When does a Dirac level dive? Critical couplings of the softened Coulomb field 1/(0.02 + √(r² + 0.0004)) in two dimensions

In the continuum in two dimensions (ħ = c = 1, unit mass), the radial Dirac equations are G′ + κG/r = (1 + E − V)F and F′ − κF/r = (1 − E + V)G. Here V = −ζf, with f = 1/(0.02 + √(r² + 0.0004)). For κ = −1/2, 1/2 and −3/2, bound the ζ at which the lowest level reaches the lower continuum, E = −1. Errors are relative to that ζ.

Bounds are rounded outwards (lower ones down, upper ones up). Errors come from the printed numbers.

At E = −1, eliminating F leaves the form ∫[(G′ + κG/r)²/(ζf) + (2 − ζf)G²] dr, which is positive until the level dives. Completing the square with any y(r) gives ζ ≥ inf L, where L = (2 + y′ − 2κy/r)/((1 + y²)f). Setting the form to zero for a trial G, with averages in G², gives ζ ≤ (1 + √(1 + PK))/P, with P = ⟨f⟩ and K = ⟨(G′/G + κ/r)²/f⟩. From a simple start, and with coefficients from convex optimization, each step adds the term that does best and can be rounded and proved in interval arithmetic, with near ties going to the shorter formula. A few of the others, picked by rank, are compared with it, using unrounded and uncertified optima. The tables give L at a few radii, the lower bound's error, and the time to round and prove it. Errors are measured from the middle of a validated node count's interval.

Take κ = −1/2.
1. With y = 0.8, L = (2 + 0.8/r)/(1.64f) ≥ 0.74, tightest at r ≈ 0.099.
2. Adding r/(0.2 + r) removes 86% of the error. That gain would be 99.5% as large with ln(1 + 50r) and 41% with e^(−20r). With y = 0.16 + 1.6r/(0.2 + r), y′ + y/r = 0.16/r + 8(2 + 5r)/(1 + 5r)² and L ≥ 0.996, tightest at r ≈ 0.038 and 0.33.
3. Adding r e^(−20r) removes 68% of the error. That gain would be 84% as large with r/√(0.04 + r²) and 20% with 1/(0.005 + r). The constant drops out. With y = 1.82r/(0.2 + r) + 4.2r e^(−20r), y′ + y/r = 9.1(2 + 5r)/(1 + 5r)² + (8.4 − 84r)e^(−20r) and L ≥ 1.025, tightest at r ≈ 0.024, 0.10 and 0.38.
A node count gives 1.0388 < ζ < 1.0389.
step | L(0.01) | L(0.047) | L(0.14) | L(0.4) | L(1) | error | time
1 | 2.12 | 0.82 | 0.76 | 1.03 | 1.74 | 29% | 20 ms
2 | 1.319 | 1.001 | 1.026 | 1.000 | 1.174 | 4.1% | 70 ms
3 | 1.048 | 1.029 | 1.028 | 1.026 | 1.165 | 1.3% | 0.1 s
G = √r e^(−4.3r) has P ≈ 5.95991 and K = ⟨4.3²/f⟩ ≈ 4.69859, so ζ ≤ 1.072 (3.2%).

Take κ = 1/2.
1. With y = −0.8, L = (2 + 0.8/r)/(1.64f) ≥ 0.74, tightest at r ≈ 0.099.
2. Adding 1/√r removes 85% of the error. That gain would be 90% as large with 1/(0.05 + r). With y = 0.7 − 0.476/√r, y′ − y/r = −0.7/r + 0.714/r^(3/2) and L ≥ 1.247, tightest at r ≈ 0.036 and 0.27.
3. Adding r e^(−5r) removes 61% of the error. That gain would be 97% as large with r/(0.04 + r²). With y = 1.1 − 0.525/√r − 3.14r e^(−5r), y′ − y/r = −1.1/r + 0.7875/r^(3/2) + 15.7r e^(−5r) and L ≥ 1.3, tightest at r ≈ 0.034, 0.16 and 0.67.
A node count gives 1.33350 < ζ < 1.33351.
step | L(0.008) | L(0.038) | L(0.11) | L(0.33) | L(1) | error | time
1 | 2.58 | 0.88 | 0.75 | 0.95 | 1.74 | 45% | 20 ms
2 | 1.695 | 1.248 | 1.301 | 1.257 | 1.957 | 6.5% | 50 ms
3 | 1.672 | 1.301 | 1.312 | 1.338 | 1.400 | 2.5% | 0.1 s
G = r^(3/2) e^(−7.7r) has P ≈ 4.44586 and K = ⟨(2/r − 7.7)²/f⟩ ≈ 6.55577, so ζ ≤ 1.46 (9.5%). G = r² e^(−11r^(1/3)) has P ≈ 4.05878 and K = ⟨(2.5/r − 11/(3r^(2/3)))²/f⟩ ≈ 4.61814, so ζ ≤ 1.3412 (0.58%).

Take κ = −3/2.
1. With y = 0.9, L = (2 + 2.7/r)/(1.81f) ≥ 1.88, tightest at r ≈ 0.17.
2. Adding ln(1 + 50r) removes 94% of the error. That gain would be 95% as large with r/(0.2 + r). The constant drops out. With y = 0.362 ln(1 + 50r), y′ + 3y/r = 1.086 ln(1 + 50r)/r + 18.1/(1 + 50r) and L ≥ 2.1, tightest at r ≈ 0.20.
3. Adding r e^(−5r) removes 60% of the error. That gain would be 95% as large with √r. With y = 0.383 ln(1 + 50r) − 0.49r e^(−5r), y′ + 3y/r = 1.149 ln(1 + 50r)/r + 19.15/(1 + 50r) + 0.49(5r − 4)e^(−5r) and L ≥ 2.1083, tightest at r ≈ 0.11 and 0.41.
A node count gives 2.11388 < ζ < 2.11389.
step | L(0.03) | L(0.092) | L(0.2) | L(0.44) | L(1) | error | time
1 | 2.85 | 1.98 | 1.89 | 2.07 | 2.65 | 11% | 10 ms
2 | 2.142 | 2.101 | 2.100 | 2.118 | 2.234 | 0.66% | 50 ms
3 | 2.1694 | 2.1090 | 2.1094 | 2.1085 | 2.1597 | 0.26% | 90 ms
G = r^(3/2) e^(−7.9r) has P ≈ 4.54541 and K = ⟨7.9²/f⟩ ≈ 17.1133, so ζ ≤ 2.173 (2.8%). G = r^(5/2) e^(−14r^(1/3)) has P ≈ 4.49621 and K = ⟨(1/r − 14/(3r^(2/3)))²/f⟩ ≈ 15.9056, so ζ ≤ 2.1164 (0.12%).

The local and trial bounds alone prove that κ = −1/2 dives before κ = 1/2, and prove that κ = 1/2 dives before κ = −3/2.